An interlayer exciton in a magnetic field

The carriers' planes are d = 5 apart, so v = 1/√(r² + 25). In excitonic units the relative motion in the continuum plane has H = −½∇² + V, with V = −v + 0.0003125r² for equal masses and zero pseudomomentum in a field B = 0.05. Enclose E, the third level with angular momentum m = 1.

Bounds are rounded outwards (lower ones down, upper ones up), and coefficients so as to lower each tangent and raise the parabola. Gaps and percentages come from the printed numbers.

On radial functions, with measure r dr, H = −½(d²/dr² + (1/r)d/dr) + 0.5/r² + V. Near 0, v ≈ 0.2 − 0.004r², and far out v ≈ 1/r − 12.5/r³. Since V ≥ −1/r, the Coulomb level with two nodes, n = 7/2, gives E ≥ −1²/(2·3.5²) = −2/49. V is convex in 1/r, so it lies above its tangent at r = 9.5, 0.0644 − 1.229/r. Hence E ≥ 0.0644 − 1.229²/(2·3.5²) ≥ 0.0027. V is concave in r², so it lies below the parabola −0.097 + 0.0004647r² that touches at r = 14. Its frequency is ω = √0.0009294, so E ≤ −0.097 + 6ω ≤ 0.086.

Some values, each from the unrounded v:
r | r·v | V | tangent | parabola
0.4 | 0.0797 | −0.199 | −3.01 | −0.0969
1 | 0.196 | −0.196 | −1.16 | −0.0965
3 | 0.514 | −0.169 | −0.345 | −0.0928
6 | 0.768 | −0.117 | −0.140 | −0.0803
10 | 0.894 | −0.0582 | −0.0585 | −0.0505
20 | 0.970 | 0.0765 | 0.00295 | 0.0889
30 | 0.986 | 0.248 | 0.0234 | 0.321
60 | 0.997 | 1.11 | 0.0439 | 1.58

Temple's E ≥ ⟨H⟩ − variance/(ρ − ⟨H⟩) needs a floor ρ under all but three levels of m = 1. The tangent at r = 12, with n = 9/2, gives 0.1236 − 1.867²/(2·4.5²) ≥ 0.0375, which is below E. Counting nodes in a staircase below V gives ρ = 0.1221.

Lehmann's and Ritz's bounds from r (1 + αr)exp(−αr), with a geometric sequence of α chosen afresh in each row. The moments (uncertified) are Ritz's, and the variance is that of the mixture with the highest Temple bound. Gaps are relative to the last ⟨v⟩.
functions | first α | ratio | ⟨r⟩ | ⟨v⟩ | variance | lower | upper | gap/⟨v⟩ | seconds, given the α
3 | 0.33 | 1.2 | 12.4 | 0.0975 | 0.0022 | 0.010 | 0.091 | 0.96 | 0.01
4 | 0.4 | 1.2 | 12.0 | 0.0944 | 0.0019 | 0.035 | 0.076 | 0.49 | 0.01
5 | 0.4 | 1.2 | 13.9 | 0.0816 | 5.1e-4 | 0.0615 | 0.0716 | 0.12 | 0.02
7 | 0.3 | 1.2 | 13.0 | 0.0853 | 3.6e-4 | 0.0643 | 0.0689 | 0.054 | 0.02
10 | 0.3 | 1.2 | 12.9 | 0.0845 | 2.0e-5 | 0.06708 | 0.06737 | 0.0034 | 0.03
14 | 0.2 | 1.2 | 12.9 | 0.0845 | 3.9e-6 | 0.067291 | 0.067329 | 4.5e-4 | 0.03
19 | 0.08 | 1.2 | 12.9 | 0.0845 | 1.2e-6 | 0.067308 | 0.067325 | 2.0e-4 | 0.04

So 0.067308 ≤ E ≤ 0.067325. Half of the variance comes from r < 19 with three functions, and from r < 13 with 19. Relative to ⟨v⟩, the earlier lower bounds fall short of the best upper one by 128% (Coulomb) and 76% (tangent).

Some low levels:
m, level | tangent | parabola | lower | upper
0, 1 | −0.157 | −0.12 | −0.127146 | −0.127145
1, 1 | −0.0888 | −0.0614 | −0.070025 | −0.070023
0, 2 | −0.0888 | −0.0164 | −0.032032 | −0.032030
2, 1 | −0.0379 | −0.0164 | −0.023931 | −0.023925
1, 2 | −0.0379 | 0.0213 | 0.005031 | 0.005035
0, 3 | −0.0379 | 0.0548 | 0.035712 | 0.035725
So 2p lies at least 0.0379 below 2s.